Casimir bounds for a Heisenberg magnet in a field on the infinite diamond lattice

Site i has spin sᵢ and spin vector Sᵢ (ħ = 1), for which its name also stands. Letters name the sites of a cell, subscripts give the cell's coordinates, and H is the sum of h over all translations. Enclose the ground-state energy per cell, e₀, for
  (a) h = a₀₀₀·b₀₀₀ + 2a₁₀₀·b₀₀₀ + 2a₀₁₀·b₀₀₀ + 2a₀₀₁·b₀₀₀ − 21(a₀₀₀ᶻ + b₀₀₀ᶻ), with all spins 5/2
  (b) h = a₀₀₀·b₀₀₀ + 2a₁₀₀·b₀₀₀ + 2a₀₁₀·b₀₀₀ + 2a₀₀₁·b₀₀₀ − 19(a₀₀₀ᶻ + b₀₀₀ᶻ), with all spins 5/2

(a) Giving each term its own lowest eigenvalue, e₀ ≥ −665/4. Larger blocks can do better, and the addition of angular momenta solves some of them. Translates of a term count as the same term.

Two groups of sites whose spins add up to p and q have, at total spin S, a scalar product of at least [S(S+1) − p(p+1) − q(q+1)]/2. When a block's field μ equals one of its allowed values of S, S(S+1)/2 − μS is least there. Allowing single bonds to take shares of the field, write h as the sum of the left sides in
  2[a₀₀₁·b₀₀₀ − 3(b₀₀₀ + a₀₀₁)ᶻ] ≥ 2[(12 − 2·(35/4))/2 − 9] = −47/2
  2[a₀₁₀·b₀₀₀ − 3(b₀₀₀ + a₀₁₀)ᶻ] ≥ −47/2
  2[a₁₀₀·b₀₀₀ − 3(b₀₀₀ + a₁₀₀)ᶻ] ≥ −47/2
  a₀₀₀·b₀₀₀ − 3(a₀₀₀ + b₀₀₀)ᶻ ≥ (12 − 2·(35/4))/2 − 9 = −47/4
The shared terms add up: −2·3 − 2·3 − 2·3 − 1·3 = −21 for a₀₀₀ᶻ, b₀₀₀ᶻ. So e₀ ≥ −329/4 = −82.25. Allowing stars (a site with some of its neighbours) gains nothing.

For an upper bound, take coherent spins in a plane that contains the field, with sites a to b at 300°, 60° from the field in every cell. Each bond gives its coupling times sᵢsⱼ times a cosine, and each site its field term with sᵢ times a cosine. Leaving out any zeros, ⟨h⟩ = (25/4)·(−1/2) + (25/2)·(−1/2) + (25/2)·(−1/2) + (25/2)·(−1/2) − (105/2)·(1/2) − (105/2)·(1/2) = −595/8 = −74.375.

Hence −82.25 ≤ e₀ ≤ −74.375, a gap of 11% of the trial energy's depth below the spectrum's mean (at 0).

(b) Term by term, e₀ ≥ −625/4.

Allowing single bonds to take shares of the field, write h as the sum of the left sides in
  2[a₀₀₁·b₀₀₀ − 2(b₀₀₀ + a₀₀₁)ᶻ] ≥ 2[(6 − 2·(35/4))/2 − 4] = −39/2
  2[a₀₁₀·b₀₀₀ − 3(b₀₀₀ + a₀₁₀)ᶻ] ≥ −47/2
  2[a₁₀₀·b₀₀₀ − 3(b₀₀₀ + a₁₀₀)ᶻ] ≥ −47/2
  a₀₀₀·b₀₀₀ − 3(a₀₀₀ + b₀₀₀)ᶻ ≥ −47/4
Here −2·2 − 2·3 − 2·3 − 1·3 = −19 for a₀₀₀ᶻ, b₀₀₀ᶻ. So e₀ ≥ −313/4 = −78.25. Allowing stars gains nothing.

For an upper bound, take coherent spins in a plane that contains the field, with sites a to b at 300°, 60° from the field in every cell. Then ⟨h⟩ = (25/4)·(−1/2) + (25/2)·(−1/2) + (25/2)·(−1/2) + (25/2)·(−1/2) − (95/2)·(1/2) − (95/2)·(1/2) = −555/8 = −69.375.

Hence −78.25 ≤ e₀ ≤ −69.375, a gap of 13% of the trial energy's depth below the spectrum's mean (at 0).